How a Zeeman field on C2 polarizes the rest of bromobenzene

Bromobenzene, C₆H₅Br, is the planar ring C(Br)–CH–CH–CH–CH–CH, numbered 1 to 6 in that order, with Br7 on C1. The ring atoms lie on a circle in the yz plane, with z pointing from its centre to C1 and numbers increasing from +z towards +y, and outside bonds are radial. Its bonds, and their symmetric copies, are C1–C2 = 1.40, C2–C3 = 1.40, C3–C4 = 1.40, C1–Br7 = 1.91 and C–H = 1.09 Å. Ĥ is the Coulomb Hamiltonian of 8 π electrons (68 more are frozen) in 7 orbitals: π₁² π₂² π₃² π₄² of Hartree–Fock (RHF) in cc-pVDZ, and the 3 virtual π combinations closest to the STO-3G space. Its rounded integrals define a finite-basis problem, not the continuum one. Energies are in Eh, with totals counted from E(RHF) = −2802.522 Eh. The Fock levels are π₁ −0.528 (24% on C1), π₂ −0.436 (67% on Br7), π₃ −0.350, π₄ −0.333 (26% on C4), π₅ 0.217, π₆ 0.224 and π₇ 0.445. Percentages are uncertified weights of orbitals on atoms and, below, of vectors in excitations i → a of the RHF determinant (only the largest are listed).

ψ is the lowest of 260 ¹A₁ states (in C₂v), with energy E₀. Let O_b be the π spin S_z on atom b, in Löwdin-orthogonalized projections of the valence STO-3G functions. Adding −εO_a to Ĥ, where a is C2, changes ⟨O_b⟩ by εR_b to first order. Bound R_b, first when b is C3. Bounds are rounded outwards. Widths are taken from the printed bounds; other table entries, intermediate steps and diagnostics use unrounded values.

As an exception, the self-response's ratio to the uncoupled one comes from the printed numbers. Its range is rounded outwards.

R_b = 2⟨f|K⁻¹|g⟩, where K = Ĥ − E₀, and f and g are O_aψ and O_bψ, both triplets. An untimed diagonalization, then verified, supplies ψ and the gap in K ⪰ Δ for each symmetry in which f has a part:
symmetry | states | lowest state | Δ | f consists of | ‖f‖ | ‖g‖ | ⟨f, g⟩
³A₁ | 290 | 43% π₄ → π₅ | 0.187 | 47% π₃ → π₆ and 18% π₁ → π₇ | 0.2962 | 0.2958 | −0.0555
³B₂ | 298 | 42% π₃ → π₅ | 0.241 | 30% π₃ → π₇ and 30% π₁ → π₆ | 0.2671 | 0.2668 | −0.0261

For any x and y, with residuals r = f − Kx and s = g − Ky, J = ⟨f, y⟩ + ⟨x, s⟩ is off by ⟨r|K⁻¹|s⟩. As ‖2K⁻¹ − 1/Δ‖ ≤ 1/Δ, R_b lies in 2J + (⟨r, s⟩ ± ‖r‖‖s‖)/Δ, summed over symmetries (Barnsley–Robinson). With x = y = 0 this is (−0.05546 ± 0.2962×0.2958)/0.187 + (−0.02607 ± 0.2671×0.2668)/0.241 ≈ [−1.17, 0.36]. Taking x = f/ω, with f's mean excitation energy ω = 0.257 and 0.319, and y likewise, gives −0.6204 + (−0.01474 ± 0.1520×0.1507)/0.187 + (−0.002248 ± 0.08170×0.07798)/0.241 ≈ [−0.86, −0.55]. Later rows make J stationary in larger spaces: the span of O_cψ over all atoms c, or excitations of the determinant. Widths are relative to the uncertified R_b = −0.693.
x and y | dimension | ms | 2J | centre shift | ± | R_b | relative width | R_a
x = y = 0 | 0 | 4 | 0 | −0.405 | 0.764 | [−1.17, 0.36] | 221% | [0.00, 1.54]
x ∝ f, y ∝ g | 2 | 5 | −0.62 | −0.088 | 0.149 | [−0.86, −0.55] | 45% | [1.12, 1.44]
span of all O_cψ | 6 | 6 | −0.608 | −0.118 | 0.143 | [−0.87, −0.58] | 42% | [1.15, 1.45]
singles | 12 | 5 | −0.508 | −0.383 | 0.627 | [−1.52, −0.26] | 182% | [0.90, 2.17]
up to doubles | 96 | 5 | −0.512 | −0.391 | 0.559 | [−1.47, −0.34] | 163% | [1.00, 2.14]
up to triples | 312 | 7 | −0.687 | −0.028 | 0.052 | [−0.77, −0.66] | 16% | [1.24, 1.36]
up to quadruples | 510 | 11 | −0.6879 | −0.0233 | 0.0271 | [−0.739, −0.684] | 7.9% | [1.254, 1.310]
up to quintuples | 582 | 13 | −0.6927285 | −0.0000048 | 0.0000069 | [−0.692741, −0.692726] | 0.0022% | [1.260044, 1.260066]

The 6 vectors made from the correlated ψ give an interval 3.9 times narrower than the 96 excitations of the determinant.

For all atoms, beside the uncertified sum over uncoupled RHF orbitals:
b | bonds from C2 | ⟨f, g⟩ | uncoupled | x ∝ f, y ∝ g | span of all O_cψ | up to quintuples | first of all the trial spaces to fix the sign
C2 | 0 | 0.1591 | 0.371 | [1.12, 1.44] | [1.15, 1.45] | [1.260044, 1.260066] | x ∝ f, y ∝ g
C1 | 1 | −0.0790 | −0.145 | [−0.84, −0.53] | [−0.86, −0.58] | [−0.679181, −0.679146] | x ∝ f, y ∝ g
C3 | 1 | −0.0815 | −0.151 | [−0.86, −0.55] | [−0.87, −0.58] | [−0.692741, −0.692726] | x ∝ f, y ∝ g
C4 | 2 | 0.0165 | 0.005 | [0.16, 0.45] | [0.20, 0.48] | [0.313834, 0.313854] | x ∝ f, y ∝ g
C6 | 2 | 0.0164 | 0.004 | [0.17, 0.49] | [0.19, 0.49] | [0.308810, 0.308831] | x ∝ f, y ∝ g
Br7 | 2 | −0.0021 | −0.007 | [−0.038, −0.008] | [−0.040, −0.014] | [−0.025947, −0.025934] | x ∝ f, y ∝ g
C5 | 3 | −0.0294 | −0.077 | [−0.64, −0.33] | [−0.67, −0.37] | [−0.484890, −0.484875] | x ∝ f, y ∝ g

Alternation of the sign with the number of bonds provably fails at Br7. By the best bounds on R_a, the self-response is 3.39 to 3.40 times the uncoupled one.